The 5gφ level of NH⁷⁺ at R = 2 bohr

An electron in ℝ³ has H = −½Δ − 7/r_A − 1/r_B in atomic units, with A and B fixed 2 apart. In ξ = (r_A+r_B)/2 and η = (r_B−r_A)/2, 5gφ has axial angular momentum m = 3, no node in ξ and one node in η. We enclose the 5gφ eigenvalue E.

Bounds are rounded outwards (lower ones down, upper ones up). Gaps and percentages come from the printed numbers, unless stated otherwise.

At R = 0 the level is the 5g state of charge 8, at −32/25. 4fφ and 5gφ never cross, so at large R they end at −49/32 (n = 4 on A) and −49/50 (n = 5 on A), 5gφ with parabolic numbers n₁ = 0, n₂ = 1. The united-atom series −32/25 + (224/61875)R² estimates −1.2655, without proof.

With E = −(1/2)p², 2r_Ar_B(H−E) splits into
X = −∂(ξ²−1)∂ + 9/(ξ²−1) + p²(ξ²−1) − 16ξ on ξ > 1 and Y = −∂(1−η²)∂ + 9/(1−η²) + p²(1−η²) − 12η on |η| < 1.
Let α be X's lowest eigenvalue, and β Y's second. Both grow with p, and they cancel at the p of 5gφ. So any p and λ with α ≥ λ ≥ −β prove E ≥ −(1/2)p², and the reverse inequalities prove the reverse.

For a lower bound take p = 1.59 and λ = −21.45, and put ν = 16/2p = 800/159 and x = 3.18(ξ−1). Expand in Laguerre functions, f = x^(3/2) e^(−x/2) Σ cₖLₖ⁽³⁾(x), whose squared norms go as the binomials C(k+3,3). X is the diagonal 6.36(k+2) − ν(ν−1) − 16, plus D†D with D = x d/dx + x/2 − 641/159, minus 14.31/(x+6.36). D†D is a sum of squares that link neighbouring k. The last term is −9/4 plus more squares, since f²x/(x+6.36) is the minimum of (f−d)² + xd²/6.36 over a second series d with coefficients dₖ. Dropping the squares that reach k ≥ 3 can only lower X + 21.45. It leaves a diagonal tail ≥ 14.7 and this form, exact in the proof and rounded here:
−4.364c₀² + 7.984c₁² + 83.56c₂² + (2.531c₀ + 4c₁)² + 4(1.531c₁ + 5c₂)² + 2.25(c₀ − d₀)² + 9(c₁ − d₁)² + 22.5(c₂ − d₂)² + 1.415(d₀ − d₁)² + 7.075(d₁ − d₂)².
Gaussian elimination, here and below on the exact form, gives the pivots 3.67 (d₀), 2.91 (c₀), 16.7 (d₁), 5.02 (c₁), 25.3 (d₂), 17.3 (c₂). Each negative one counts an eigenvalue under λ, and with no negative pivot, α ≥ −21.45.

On series Σ (2l+1)uₗPₗ⁽³⁾(η) of associated Legendre functions, Y − 21.45 has the form Σ C(l+3,6)[(2l+1)(l²+l−33.45)uₗ² + 12(l+4)(uₗ−uₗ₊₁)² + 2.5281(l+4)(l+5)(uₗ−uₗ₊₂)²/(2l+3)]. Dropping the squares that reach l ≥ 8 leaves a tail ≥ 38.55 and this symmetric 5×5 band matrix:
l | diagonal | to l+1 | to l+2 | pivot
3 | −50.42 | −84 | −15.73 | −50.4
4 | 24.48 | −672 | −115.8 | 164
5 | 3139 | −3024 | −490.1 | 608
6 | 22556 | −10080 | – | 2560
7 | 81603 | – | – | 16363
With one negative pivot, β ≥ 21.45 and E ≥ −(1/2)(1.59)² ≥ −1.265.

For an upper bound keep every square, but set the coefficients with k ≥ 3 or l ≥ 8 to zero, which can only raise α and β. At p = 1.58, λ = −21.5 and ν = 400/79, X + 21.5 gives
−4.684c₀² + 6.545c₁² + 79.56c₂² + (2.563c₀ + 4c₁)² + 4(1.563c₁ + 5c₂)² + 10(0.5633c₂)² + 2.25(c₀ − d₀)² + 9(c₁ − d₁)² + 22.5(c₂ − d₂)² + 1.424(d₀ − d₁)² + 7.120(d₁ − d₂)² + 21.36d₂²,
which is about −15 at (d₀, c₀, d₁, c₁, d₂, c₂) = (7, 13, −1, −4, 0, 1), so α < −21.5. Y − 21.5 gives Σ C(l+3,6)[(2l+1)(l²+l−33.5)uₗ² + 12(l+4)(uₗ−uₗ₊₁)² + 2.4964(l+4)(l+5)(uₗ−uₗ₊₂)²/(2l+3)]:
l | diagonal | to l+1 | to l+2 | pivot
3 | −50.97 | −84 | −15.53 | −51.0
4 | 19.88 | −672 | −114.4 | 158
5 | 3117 | −3024 | −483.9 | 483
6 | 24038 | −10080 | – | −1272
7 | 113230 | – | – | 257643
With 2 negative pivots, β < 21.5 and E < −1.248.

Keeping N Laguerre and L Legendre terms, and tuning p, gives these bounds on E. The spreads are the distances between the two bounds on α, and on β, at the true p.
N | L | α spread | β spread | lower | upper | gap/(−E) | time
0 | 0 | – | – | −2.71 | none | – | 7 ms
2 | 3 | 0.8 | 4 | −1.51 | −1.23 | 22% | 9 ms
3 | 5 | 0.005 | 0.03 | −1.2623 | −1.2604 | 0.15% | 10 ms
4 | 7 | 2×10⁻⁵ | 2×10⁻⁵ | −1.2606025 | −1.2606006 | 0.00015% | 10 ms
5 | 9 | 3×10⁻⁷ | 4×10⁻⁹ | −1.260600997 | −1.260600979 | 1.4×10⁻⁶% | 10 ms
The first row, with no squares, solves 8p + 8/p − 64/p² = 10.25. With long cuts but one whole group of squares omitted, the bound is −2.11 without 12(1−η) (67% too low), −1.43 without D†D (13% too low), −1.37 without p²(1−η²) (8.7% too low) and −1.316 without the differences of the dₖ (4.4% too low). The estimate −1.2655 was 0.39% too low.

Uncertified, the eigenfunctions of X and Y for 5gφ have ⟨ξ⟩ = 3.104, ⟨ξ²⟩ = 10.45, ⟨η⟩ = 0.075 and ⟨η²⟩ = 0.242. So ⟨1/r_A⟩ = (3.104 + 0.075)/(10.45 − 0.242) = 0.311, ⟨1/r_B⟩ = (3.104 − 0.075)/(10.45 − 0.242) = 0.297. Their unrounded values give ⟨−½Δ⟩ = 1.22 and, by the virial theorem, dE/dR = 0.022.

Changing B's charge at R = 2, cuts that reach a gap of 0.01% before rounding give:
Z_B | p | N | L | E
0 | 1.4 | 4 | 6 | [−0.98006, −0.97999]
0.25 | 1.4 | 4 | 6 | [−1.0472, −1.0470]
0.5 | 1.5 | 4 | 6 | [−1.1163, −1.1162]
0.75 | 1.5 | 4 | 6 | [−1.1875, −1.1874]
1 | 1.6 | 4 | 6 | [−1.2607, −1.2605]
1.25 | 1.6 | 4 | 6 | [−1.3359, −1.3358]
1.5 | 1.7 | 4 | 6 | [−1.4131, −1.4130]